How much charge puts CH⁶⁺'s 4fφ level at −25/18?

An electron in ℝ³ has H = −½Δ − λ(6/r_A + 1/r_B) in atomic units, with A and B fixed 1.2 apart. 4fφ is the lowest level with axial angular momentum 3. We enclose the coupling λ at which its energy is −25/18.

Bounds are rounded outwards (lower ones down, upper ones up), and the denominator ⟨P·WP⟩ is rounded down. Gaps come from the printed bounds.

Put ξ = (r_A+r_B)/1.2, η = (r_B−r_A)/1.2 and ψ = (x+iy)³e^(−ξ)P(ξ,η), with AB along z. Times 2r_Ar_B, the equation becomes LP = λWP, with W = 8.4ξ + 6η ≥ 2.4 and
LP = −(ξ²−1)(P_ξξ − 2P_ξ) − 8ξ(P_ξ − P) − (1−η²)(P_ηη − P) + 8ηP_η.
L is symmetric for the weight [(ξ²−1)(1−η²)]³e^(−2ξ), under which ξ and η are independent, with ⟨ξ⟩ = 591/154, ⟨ξ²⟩ = 1259/77, ⟨η²⟩ = 1/9, ⟨η⁴⟩ = 1/33, ⟨η⁶⟩ = 5/429 and ⟨η⁸⟩ = 7/1287.

λ is the lowest eigenvalue of this problem, and Temple's bound needs a floor ρ under the second. The values of 1/λ are the eigenvalues of the attraction relative to −½Δ + 25/18. For one charge Z they are (3/5)Z times 1/4 (once), 1/5, 1/6, …, from hydrogen's levels at m = 3. By Weyl's inequality, the sum's second is at most A's second plus B's first. So 1/λ₂ ≤ (18/5)(1/5) + (3/5)(1/4), and ρ = 100/87 will do. Adding the two top ones already gives λ ≥ 20/21.

L acts as
L(1) = 1 + 8ξ − η²,
L(η) = 9η + 8ξη − η³,
L(η²) = −2 + 19η² + 8ξη² − η⁴,
so P = 4 + 3η + η² has LP = 2 + 32ξ + 27η + 24ξη + 15η² + 8ξη² − 3η³ − η⁴ and WP = 33.6ξ + 24η + 25.2ξη + 18η² + 8.4ξη² + 6η³.
Then ⟨P·LP⟩/⟨P·WP⟩ ≈ 574.0803/594.7404, the mean, is between 0.96526 and 0.96527, so λ ≤ 0.96527. The residual f = LP − 0.97WP is
2 − 0.592ξ + 3.72η − 0.444ξη − 2.46η² − 0.148ξη² − 8.82η³ − η⁴.
Averaged over η, f² is about 3.487 − 2.178ξ + 0.3925ξ², and its exact coefficients give ⟨f²⟩ ≤ 1.55. The variance is at most ⟨f²/W⟩/⟨P·WP⟩, and W ≥ 2.4 puts that under 1.55/(2.4×594.7404) ≤ 0.00109. Temple's bound, mean − variance/(ρ − mean), is λ ≥ 0.96526 − 0.00109/(100/87 − 0.96527) ≥ 0.9593.

Goerisch's device recovers what W ≥ 2.4 wastes: for any polynomial w, ⟨f²/W⟩ ≤ 2⟨fw⟩ − ⟨Ww²⟩ + ⟨(f−Ww)²⟩/2.4. From 0.646 at w = 0, the best w of degrees (0,1) in ξ and η gives 0.340 (λ ≥ 0.96215), (1,2) gives 0.145 (λ ≥ 0.96393), (1,4) gives 0.0603 (λ ≥ 0.96470), (2,6) gives 0.0434 (λ ≥ 0.96486) and (4,8) gives 0.0391 (λ ≥ 0.96490).

At w = 0, dropping any term but the 4 from 4 + 3η + η² leaves [0.641, 0.981] without 3η and [0.927, 0.967] without η².

Lehmann's method maximizes Temple's bound over all P of given degrees in ξ and η, still with ρ = 100/87. The small w has the same degrees as P, and the large w, which the gap refers to, one more in ξ and two more in η. Each row raises whichever degree turns out to help more.
degrees | λ ≥ (small w) | λ ≥ (large w) | λ ≤ | gap/λ | time
(0,0) | 0.682 | 0.948 | 0.980 | 3.3% | 2 ms
(0,1) | 0.9470 | 0.9631 | 0.9660 | 0.30% | 4 ms
(0,2) | 0.96314 | 0.96485 | 0.96525 | 0.041% | 7 ms
(1,2) | 0.96456 | 0.96504 | 0.96519 | 0.016% | 20 ms
(1,3) | 0.964998 | 0.965119 | 0.965166 | 0.0049% | 20 ms
(2,3) | 0.965115 | 0.965149 | 0.965162 | 0.0013% | 40 ms
(3,3) | 0.9651381 | 0.9651565 | 0.9651612 | 0.00049% | 60 ms
(4,3) | 0.9651432 | 0.9651582 | 0.9651611 | 0.00030% | 0.1 s
(4,4) | 0.96515866 | 0.96516002 | 0.96516080 | 8.1×10⁻⁵% | 0.3 s

By scaling, charges 6 and 1 at the distance 1.2λ have the energy (−25/18)/λ². By the virial theorem, distance times energy falls as they part, so CH⁶⁺ at 1.2 has 4fφ below (−25/18)/0.965161 ≤ −1.439.